The anatomy of a DQG certificate for HNCHSH, (10e, 9o)

The model geometry is planar Cs, with these bond lengths in Å: C–N 1.26; C–S 1.77; N–H1 1.02; C–H2 1.10; S–H3 1.35. Angles: S–C–N 131°, H2–C–N 119°, H1–N–C 114°, H3–S–C 97°. Dihedrals: S–C–N–H1 0°, H3–S–C–N 0°. H is the Coulomb Hamiltonian of 10 electrons in the 9 natural orbitals of a ¹A′ CASSCF/cc-pVDZ solution, with 11 inner orbitals (9 a′, 2 a″) kept full. This finite model is defined by its integrals in double precision, and its lower bounds say nothing about the continuum.

Orbitals (Cs labels; main atomic weights):
1 (a′): on N; N 2p 53%, N 2s 28%
2 (a′): σ(C–N, C–S, C–H); C 2s 43%, N 2p 28%
3 (a′): σ(C–S, C–H2); C 2p 45%, S 3p 30%
4 (a′): σ(C–N); C 2p 45%, N 2p 34%
5 (a″): π(C–N); N 2p 57%, C 2p 41%
6 (a″): π*(C–N); C 2p 54%, N 2p 42%
7 (a′): σ*(C–N, C–S); S 3p 29%, C 2s 28%, C 2p 20%
8 (a′): σ*(C–H2); H2 1s 52%, C 2p 25%
9 (a′): σ*(C–N, C–S); C 2p 47%, N 2p 20%, N 2s 14%

The determinant Φ with occupations |222220000⟩ lies at −491.5738 hartree. E is H's lowest singlet eigenvalue, in millihartree (mEh) from there, and −E will be called the correlation energy. Which spin and symmetry blocks of the D, Q and G conditions carry the lower bound, and which squares hold its slack?

Energy bounds are rounded outwards (lower ones down, upper ones up). The gaps and percentages that follow come from the printed numbers, except the channels' shares in Φ and Ψ, which are rounded to add up to 100%.

⟨H⟩ is linear in the one- and two-electron density matrices (the moments), so its minimum under conditions that every state obeys is a lower bound, here certified in interval arithmetic. The minimizing moments are called the optimum. With annihilators a, occupations n = a†a and their total N, ⟨B†B⟩ ≥ 0 for any linear combination B of monomials aa (D), a†a† (Q) or a†a (G). For aaa (T1) or a†aa (T2), the three-electron terms cancel in ⟨B†B + BB†⟩ ≥ 0. T2′ is ⟨B†B + CC†⟩ ≥ 0, where C is of type a†aa and B adds single annihilators to it. The moments are spin-invariant, and obey the sum rules ⟨X(N − 10)⟩ = ⟨XS_z⟩ = 0 for X = 1 or a†a. So the 10 electrons form 15 singlet and 30 triplet pairs, and the 8 holes 10 and 18. The singlet operators are P(p,q) = (a_p↑a_q↓ + a_q↑a_p↓)/√2, P(p,p) = a_p↑a_p↓ and C(p,q) = (a†_p↑a_q↑ + a†_p↓a_q↓)/√2, and the triplets are represented by R(p,q) = a_p↑a_q↑ and M(p,q) = a†_p↑a_q↓. Each condition thus splits into a singlet and a triplet channel, which are matrices with a row for each operator.

Full CI (2,744 ¹A′ functions) gives a state Ψ with the leading weights |222220000⟩ 0.934, |222202000⟩ 0.024, |222111001⟩ 0.0046, |212211100⟩ 0.0042, |222111100⟩ 0.0024, |220220200⟩ 0.0023 and occupations 1.992, 1.981, 1.979, 1.977, 1.933, 0.069, 0.028, 0.021, 0.018. Ψ proves E ≤ −114.223 and is numerically exact, so a lower bound's gap to that is its own slack. DQG gives E ≥ −133.05 in 0.7 s, a gap of 18.827 mEh, or 16% of the correlation energy.

The multipliers found write H − L = Σ w B†B, with L the bound and w ≥ 0 in mEh, up to the sum rules and the spin average. So in Φ the squares add up to −L = 133.05 mEh. These are the largest, with the leading terms of each normalized B (all such details are uncertified).
block | terms of B that annihilate Φ | its other terms | w | ⟨B†B⟩ in Φ | product
G singlet A′ | 0.48 C(4,9) − 0.37 C(5,6) − 0.29 C(4,7) + … | 0.18 C(3,3) − 0.16 C(1,1) − 0.15 C(6,5) + 0.09 C(2,2) − 0.09 C(5,5) + … | 1656 | 0.035 | 58.0
G singlet A′ | 0.48 C(3,8) − 0.38 C(4,8) + 0.37 C(2,8) + … | −0.13 C(3,3) + 0.07 C(8,3) + 0.06 C(5,5) − 0.05 C(8,4) + 0.05 C(9,4) + … | 1121 | 0.017 | 19.1
G triplet A′ | 0.60 M(4,9) − 0.36 M(2,7) + 0.31 M(1,9) + … | 0.09 M(6,5) − 0.05 M(9,4) − 0.05 M(8,3) − 0.03 M(7,3) + 0.03 M(7,2) + … | 629 | 0.017 | 10.7
Q singlet A′ | 0.74 P†(1,1) + 0.38 P†(2,2) + 0.31 P†(5,5) + … | 0.09 P†(6,6) + 0.05 P†(9,9) + 0.05 P†(7,7) + 0.03 P†(8,8) + 0.02 P†(7,8) + … | 372 | 0.016 | 5.95
That is 70% of the sum.

In Ψ they add up to the gap, and the bound would be exact if every B annihilated Ψ. These are the largest there.
block | terms of B that annihilate Φ | its other terms | w | ⟨B†B⟩ in Ψ | product
G singlet A′ | 0.48 C(4,9) − 0.37 C(5,6) − 0.29 C(4,7) + … | 0.18 C(3,3) − 0.16 C(1,1) − 0.15 C(6,5) + 0.09 C(2,2) − 0.09 C(5,5) + … | 1656 | 0.00079 | 1.31
G singlet A″ | 0.53 C(2,6) − 0.50 C(5,9) + 0.41 C(5,7) + … | 0.05 C(6,2) − 0.03 C(6,4) + 0.03 C(7,5) − 0.03 C(8,5) + 0.02 C(6,1) + … | 450 | 0.0027 | 1.22
G singlet A′ | 0.38 C(2,7) − 0.35 C(3,7) + 0.33 C(2,9) + … | 0.08 C(1,1) − 0.07 C(2,2) − 0.04 C(3,3) + 0.03 C(5,5) + 0.03 C(7,2) + … | 469 | 0.0017 | 0.797
G singlet A′ | 0.48 C(3,8) − 0.38 C(4,8) + 0.37 C(2,8) + … | −0.13 C(3,3) + 0.07 C(8,3) + 0.06 C(5,5) − 0.05 C(8,4) + 0.05 C(9,4) + … | 1121 | 0.00071 | 0.796
That is 22% of the sum.

Each channel's share of those two sums, over all its squares before rounding, and the bound without it:
channel | rows | in Φ | in Ψ | E ≥ without it | factor on the gap
D singlet | 45 | 5% | 4% | −136.2 | ×1.17
D triplet | 36 | < 1% | 1% | −133.05 | ×1.00
Q singlet | 45 | 11% | 10% | −140.5 | ×1.40
Q triplet | 36 | < 1% | 13% | −136.0 | ×1.16
G singlet | 81 | 71% | 55% | −624 | ×27.1
G triplet | 81 | 13% | 17% | −142.9 | ×1.52

Without the G singlet, the optimum violates G, for example on orbitals 4 [σ(C–N)], 5 [π(C–N)], 6 [π*(C–N)] and 9 [σ*(C–N, C–S)]. Take B₁ = a†₆↑a₅↑, B₂ = a†₅↓a₆↓ and B₃ = a†₄↑a₉↑.
rounded mean of | Ψ | optimum
B₁†B₁ = n₅↑(1−n₆↑) = n₅↑ − n₅↑n₆↑ | 0.964 | 0.878
B₂†B₂ = (1−n₅↓)n₆↓ = n₆↓ − n₅↓n₆↓ | 0.032 | 0.096
B₃†B₃ = (1−n₄↑)n₉↑ = n₉↑ − n₄↑n₉↑ | 0.006 | 0.083
B₁†B₂ = a†₅↑a₆↑a†₅↓a₆↓ = a†₅↑a†₅↓a₆↓a₆↑ | −0.153 | −0.282
B₁†B₃ = a†₅↑a₆↑a†₄↑a₉↑ = −a†₄↑a†₅↑a₉↑a₆↑ | 0.027 | 0.242
B₂†B₃ = a†₆↓a₅↓a†₄↑a₉↑ = −a†₄↑a†₆↓a₉↑a₅↓ | −0.007 | 0.004
For B = B₁ + 2B₂ − 2B₃, the last column gives ⟨B†B⟩ = 0.878 + 4×0.096 + 4×0.083 − 4×0.282 − 4×0.242 − 8×0.004 = −0.534, against 0.452 in Ψ.

Without the G triplet, the optimum violates G, for example on orbitals 2 [σ(C–N, C–S, C–H)], 5 [π(C–N)], 6 [π*(C–N)] and 7 [σ*(C–N, C–S)]. Take B₁ = a†₆↑a₅↓, B₂ = a†₅↑a₆↓ and B₃ = a†₂↑a₇↓.
rounded mean of | Ψ | optimum
B₁†B₁ = n₅↓(1−n₆↑) = n₅↓ − n₅↓n₆↑ | 0.9583 | 0.9484
B₂†B₂ = (1−n₅↑)n₆↓ = n₆↓ − n₅↑n₆↓ | 0.0259 | 0.0291
B₃†B₃ = (1−n₂↑)n₇↓ = n₇↓ − n₂↑n₇↓ | 0.0028 | 0.0090
B₁†B₂ = a†₅↓a₆↑a†₅↑a₆↓ = −a†₅↑a†₅↓a₆↓a₆↑ | 0.1529 | 0.1674
B₁†B₃ = a†₅↓a₆↑a†₂↑a₇↓ = −a†₂↑a†₅↓a₇↓a₆↑ | 0.0210 | 0.0491
B₂†B₃ = a†₆↓a₅↑a†₂↑a₇↓ = −a†₂↑a†₆↓a₇↓a₅↑ | 0.0044 | 0.0027
For B = B₁ − 5B₂ − 3B₃, the last column gives ⟨B†B⟩ = 0.9484 + 25×0.0291 + 9×0.0090 − 10×0.1674 − 6×0.0491 + 30×0.0027 = −0.1307, against 0.1080 in Ψ.

Without the Q singlet, the optimum violates Q, for example on orbitals 5 [π(C–N)] and 6 [π*(C–N)]. Take B₁ = a†₆↑a†₆↓ and B₂ = a†₅↑a†₅↓.
rounded mean of | Ψ | optimum
B₁†B₁ = (1−n₆↑)(1−n₆↓) = 1 − n₆↑ − n₆↓ + n₆↑n₆↓ | 0.957 | 0.949
B₂†B₂ = (1−n₅↑)(1−n₅↓) = 1 − n₅↑ − n₅↓ + n₅↑n₅↓ | 0.025 | 0.021
B₁†B₂ = a₆↓a₆↑a†₅↑a†₅↓ = a†₅↑a†₅↓a₆↓a₆↑ | −0.153 | −0.166
In the last column the cross term's size exceeds the Cauchy–Schwarz limit √(0.949×0.021) = 0.141. For B = B₁ + 5B₂, ⟨B†B⟩ = 0.949 + 25×0.021 − 10×0.166 = −0.186, against 0.052 in Ψ.

Without the D singlet, the optimum violates D, for example on orbitals 5 [π(C–N)], 6 [π*(C–N)] and 9 [σ*(C–N, C–S)]. Take B₁ = a₅↓a₅↑, B₂ = a₆↓a₆↑ and B₃ = a₉↓a₉↑.
rounded mean of | Ψ | optimum
B₁†B₁ = n₅↑n₅↓ | 0.9584 | 0.9548
B₂†B₂ = n₆↑n₆↓ | 0.0260 | 0.0327
B₃†B₃ = n₉↑n₉↓ | 0.0026 | 0.0033
B₁†B₂ = a†₅↑a†₅↓a₆↓a₆↑ | −0.1529 | −0.1648
B₁†B₃ = a†₅↑a†₅↓a₉↓a₉↑ | −0.0085 | −0.0279
B₂†B₃ = a†₆↑a†₆↓a₉↓a₉↑ | 0.0022 | −0.0042
For B = B₁ + 4B₂ + 4B₃, the last column gives ⟨B†B⟩ = 0.9548 + 16×0.0327 + 16×0.0033 − 8×0.1648 − 8×0.0279 − 32×0.0042 = −0.1452, against 0.1952 in Ψ.

Without the Q triplet, the optimum violates Q, for example on orbitals 2 [σ(C–N, C–S, C–H)], 5 [π(C–N)], 6 [π*(C–N)] and 7 [σ*(C–N, C–S)]. Take B₁ = a†₂↑a†₇↑ and B₂ = a†₅↑a†₆↑.
rounded mean of | Ψ | optimum
B₁†B₁ = (1−n₂↑)(1−n₇↑) = 1 − n₂↑ − n₇↑ + n₂↑n₇↑ | 0.0042 | 0.0036
B₂†B₂ = (1−n₅↑)(1−n₆↑) = 1 − n₅↑ − n₆↑ + n₅↑n₆↑ | 0.0015 | 0.0000
B₁†B₂ = a₇↑a₂↑a†₅↑a†₆↑ = a†₅↑a†₆↑a₇↑a₂↑ | −0.0008 | −0.0027
In the last column B₂ has a mean square of about zero, which by Cauchy–Schwarz leaves no room for such a cross term. For B = B₁ + B₂, ⟨B†B⟩ = 0.0036 + 0.0000 − 2×0.0027 = −0.0018, against 0.0041 in Ψ.

Dropping a single symmetry block of G gives these lower bounds, and factors on the gap.
symmetry | rows | singlet | triplet
A′ | 53 | −623 (×27.0) | −142.6 (×1.51)
A″ | 28 | −139.2 (×1.33) | −133.16 (×1.01)

Adding three-index channels to DQG, one at a time:
added | rows | E ≥ | gap closed | seconds
T1 doublet | 240 | −120.96 | 64% | 1.2
T1 quartet | 84 | −129.17 | 21% | 0.7
T2′ doublet | 738 | −114.724 | 97% | 11
T2′ quartet | 324 | −121.05 | 64% | 1.7
all four | 1386 | −114.724 | 97% | 13